An exciton in a square quantum well

An electron and a hole with m_h/m_e = 3 lie between hard walls at z = 0 and 0.5. With p their relative momentum in the plane and r their distance, H = ½p² − 0.375∂²/∂z_e² − 0.125∂²/∂z_h² − 1/r, in effective atomic units. In the continuum, enclose E, the lowest level with L_z = 0 that is even about the midplane, measured from 2π².

Bounds are rounded outwards (lower ones down, upper ones up), with the costs Δ rounded down, and θ and the lowest K up. Percentages come from the printed bounds, and the one after “at most” is rounded up.

With ρ the distance in the plane, 1/r ≤ 1/ρ gives the two-dimensional level n = 1/2, E ≥ −2.

Subband n is sin(nπz/0.5). The next six pairs of electron and hole subbands of even parity, (1, 3), (2, 2), (1, 5), (2, 4), (3, 1) and (3, 3), cost 2, 3, 6, 6, 6 and 8 times 2π² more than the lowest, or at least Δ = 39.4, 59.2, 118, 118, 118 and 157. Hydrogen's ground state gives ⟨1/r⟩ ≤ √(2⟨K⟩) for the whole kinetic energy K. The ratio of that bound to K's excess over the threshold falls as K grows. So in the higher subbands it is greatest at their lowest K, about 59.3, where it's √118.6/39.4 ≤ θ = 0.28. So 0.72Δ is left after the attraction. Let V(ρ) be the elements of 1/r from the lowest subband, with V₁ the diagonal one. Keeping that subband alone, the planar well of depth V₁ bounds E from above. Completing a square with each higher subband's remaining cost gives the deeper well W = V₁ + ΣV²/(0.72Δ), which bounds it from below. The table shows three of the V. Its W sums five, unrounded, and charges the rest of the variance to the sixth Δ.
ρ | 1/ρ | V₁ | V to (1, 3) | V to (2, 2) | V to (1, 5) | variance of 1/r | W | 0.83/ρ + 0.34
0.02 | 50.0 | 16.0 | −3.3 | 6.4 | −0.069 | 160 | 18.4 | 41.8
0.03 | 33.3 | 13.7 | −2.6 | 4.9 | −0.067 | 78 | 14.9 | 28.0
0.05 | 20.0 | 10.8 | −1.7 | 3.2 | −0.063 | 27 | 11.3 | 16.9
0.09 | 11.1 | 7.76 | −0.92 | 1.7 | −0.052 | 5.8 | 7.88 | 9.56
0.1 | 10.0 | 7.26 | −0.80 | 1.5 | −0.050 | 4.3 | 7.35 | 8.64
0.2 | 5.00 | 4.37 | −0.26 | 0.46 | −0.027 | 0.37 | 4.38 | 4.49
0.4 | 2.50 | 2.39 | −0.055 | 0.096 | −0.0081 | 0.015 | 2.39 | 2.42
0.6 | 1.67 | 1.63 | −0.019 | 0.033 | −0.0031 | 0.0018 | 1.63 | 1.72
1 | 1.00 | 0.992 | −0.0045 | 0.0077 | −7.9e-4 | 1.0e-4 | 0.992 | 1.17
2 | 0.500 | 0.499 | −5.9e-4 | 0.0010 | −1.1e-4 | 1.7e-6 | 0.499 | 0.755
The last column is proved to exceed W, so E ≥ −0.34 − 0.83²/(2·0.5²) ≥ −1.72. The mean squared separation along z is 0.25·(1/6 − 1/π²) ≈ 0.01634, so far out V₁ ≈ 1/ρ − 0.00817/ρ³.

Fine staircases put V₁'s level between −1.3172 and −1.3129, so E ≤ −1.3129. All the V² add up to the variance of 1/r in the lowest subband, so W's sum can stop after a few terms, with the remainder charged to the next Δ:
terms | next Δ | lower | gap/binding | seconds
0 | 39.4 | −1.3689 | 4.3% | 0.6
1 | 59.2 | −1.3523 | 3.0% | 0.6
2 | 118 | −1.3412 | 2.2% | 0.7
3 | 118 | −1.3412 | 2.2% | 0.6
5 | 157 | −1.3388 | 2.0% | 0.6
So one subband misses at most 2.0% of the binding energy, which is taken at the upper bound. The staircases' own error is 17% of the last gap.

The one-subband state has ⟨ρ⟩ ≈ 0.685 and ⟨V₁⟩ ≈ 2.27, and ⟨V²⟩/Δ is 0.11/39.4 ≈ 0.0028 for (1, 3), 0.38/59.2 ≈ 0.0064 for (2, 2), 2.6e-4/118 ≈ 2.2e-6 for (1, 5), 0.038/118 ≈ 3.2e-4 for (2, 4) and 0.11/118 ≈ 9.3e-4 for (3, 1) (uncertified).

Scaling the width, with each E measured from its own subband:
width | θ | lower | upper | gap/binding
0.15 | 0.083 | −1.68094 | −1.67606 | 0.29%
0.3 | 0.17 | −1.4977 | −1.4857 | 0.81%
0.4 | 0.23 | −1.4096 | −1.3912 | 1.3%
0.5 | 0.28 | −1.3388 | −1.3129 | 2.0%
0.6 | 0.34 | −1.2819 | −1.2463 | 2.9%